Bounds on the spin states of a ligand-bridged ring of three spin-1/2 ions

The cluster has six orbitals and nine electrons, with model parameters in eV:
- ions A, B and C: orbital d₁ at ε = 0; U = 4
- ligands L, M and P: orbital p at ε = 0; no interaction
Each atom has Σ εᵢnᵢ + U Σ nᵢ↑nᵢ↓. The hopping −t Σσ (c†ᵢσ cⱼσ + h.c.) has t = 1.2 for A(d₁)–L(p), B(d₁)–L(p), B(d₁)–M(p), C(d₁)–M(p), C(d₁)–P(p) and A(d₁)–P(p); t = −0.5 for L(p)–M(p), M(p)–P(p) and P(p)–L(p).

E(S) is this finite model's lowest energy with total spin S. Which spin is lowest, and how much of the Hilbert space does a proof need?

Bounds are rounded outwards (lower ones down, upper ones up, after a tiny safety margin that can shift even round values). Differences and percentages come from the printed numbers.

Write n(s) for an atom with n electrons and spin s. The atomic multiplets used below are
- A, B and C: 0(0) at 0; 1(1/2) at 0; 2(0) at 4
- L, M and P: 0 for any filling

Sort the states of spin S into classes by the multiplet on each atom, merging classes that differ by a symmetry of the bond pattern. If a state's parts have lengths xₖ, then ⟨H⟩ ≥ Σ fₖxₖ² − 2Σ τₖₗxₖxₗ, where fₖ is class k's atomic energy and τₖₗ, for l < k, is the norm of the hopping between two classes. So this comparison matrix's lowest eigenvalue bounds E(S) from below. The matrix has 12 classes for S = 1/2 and six classes for S = 3/2. Hopping within a class lowers f by the amount shown.

class | A L B M C P | f | τ to earlier rows, S = 1/2 | τ to earlier rows, S = 3/2 | x² at the bound, S = 1/2 | true weight
1 | 1(1/2) 2(0) 1(1/2) 2(0) 1(1/2) 2(0) | 0 | – | – | 0.377 | 0.520
2 | 2(0) 2(0) 1(1/2) 1(1/2) 1(1/2) 2(0) | 4 | – | – | 0.055 | 0.028
3 | 2(0) 2(0) 1(1/2) 2(0) 0(0) 2(0) | 4 | 2.08 to 2 | no such state | 0.066 | 0.038
4 | 2(0) 2(0) 1(1/2) 2(0) 1(1/2) 1(1/2) | 4 | 2.94 to 1, 0.707 to 2, 1.70 to 3, 0.500 within | 2.94 to 1, 0.707 to 2, 0.500 within | 0.344 | 0.332
5 | 2(0) 2(0) 0(0) 2(0) 2(0) 1(1/2) | 8 | 1.70 to 3 | no such state | 0.011 | 0.003
6 | 2(0) 2(0) 1(1/2) 1(1/2) 2(0) 1(1/2) | 8 | 1.70 to 2, 2.40 to 4, 2.40 to 5, 0.500 within | 1.70 to 2, 2.40 to 4, 0.500 within | 0.070 | 0.036
7 | 2(0) 2(0) 1(1/2) 2(0) 2(0) 0(0) | 8 | 2.40 to 4, 1.00 to 6 | no such state | 0.028 | 0.017
8 | 2(0) 2(0) 2(0) 1(1/2) 1(1/2) 1(1/2) | 8 | 1.70 to 4, 0.707 to 6 | 1.70 to 4, 0.707 to 6 | 0.022 | 0.016
9 | 2(0) 2(0) 2(0) 2(0) 0(0) 1(1/2) | 8 | 1.20 to 3, 0.707 to 5, 2.08 to 8, 0.500 within | no such state | 0.006 | 0.003
10 | 2(0) 2(0) 2(0) 2(0) 1(1/2) 0(0) | 8 | 2.08 to 2, 0.707 to 6, 1.00 to 8, 1.20 to 9 | no such state | 0.009 | 0.003
11 | 2(0) 1(1/2) 2(0) 1(1/2) 2(0) 1(1/2) | 12 | 2.94 to 6 | 2.94 to 6 | 0.004 | 0.0008
12 | 2(0) 2(0) 2(0) 1(1/2) 2(0) 0(0) | 12 | 1.70 to 6, 1.70 to 7, 2.08 to 8, 1.20 to 10, 1.22 to 11, 0.866 within | no such state | 0.008 | 0.003

With their entries unrounded, the matrices' lowest eigenvalues are at least −2.809 and −2.024. Next, keep all states below a cut in f. Alone they give an upper bound. Keeping their coupling to the rest, whose own block is replaced by floors from its comparison matrix, gives a lower bound. For S = 1/2 the cuts keep 2, 26 and 62 of 70 states. The last row is a verified diagonalization, and the others took 0.1 s in all.

method | E(1/2) | E(3/2)
classes by charge alone | ≥ −2.809 | ≥ −2.024
classes by multiplet | ≥ −2.809 | ≥ −2.024
cut at 1 eV | [−2.809, 0.001] | [−2.024, 0.001]
cut at 6 eV | [−2.621, −1.797] | [−1.978, −1.692]
cut at 10 eV | [−2.319, −2.279] | [−1.931, −1.919]
all states | [−2.3180, −2.3179] | [−1.9302, −1.9301]

For S = 1/2 the multiplet bound misses the last row's upper end by 0.4911 eV, or 21% of |E(1/2)|, which measures the gain from hopping. Making the true state's couplings between classes all negative changes nothing, so the slack comes from its parts not attaining the norms and floors. The ground state is a doublet, and the quartet is 387.7 to 387.9 meV higher. Given its upper bound, the rows down to classes by charge alone already exclude the other spin shown.

With every hopping scaled, the bound by multiplet and a numerical eigenvector give these brackets.

factor | E(1/2) | E(3/2) | width/|E(1/2)|
0.25 | [−0.1408, −0.1388] | [−0.13731, −0.13706] | 1.4%
0.5 | [−0.605, −0.568] | [−0.5442, −0.5380] | 6.5%
1.5 | [−6.189, −4.956] | [−4.074, −3.770] | 25%
2 | [−9.944, −7.995] | [−6.417, −5.834] | 24%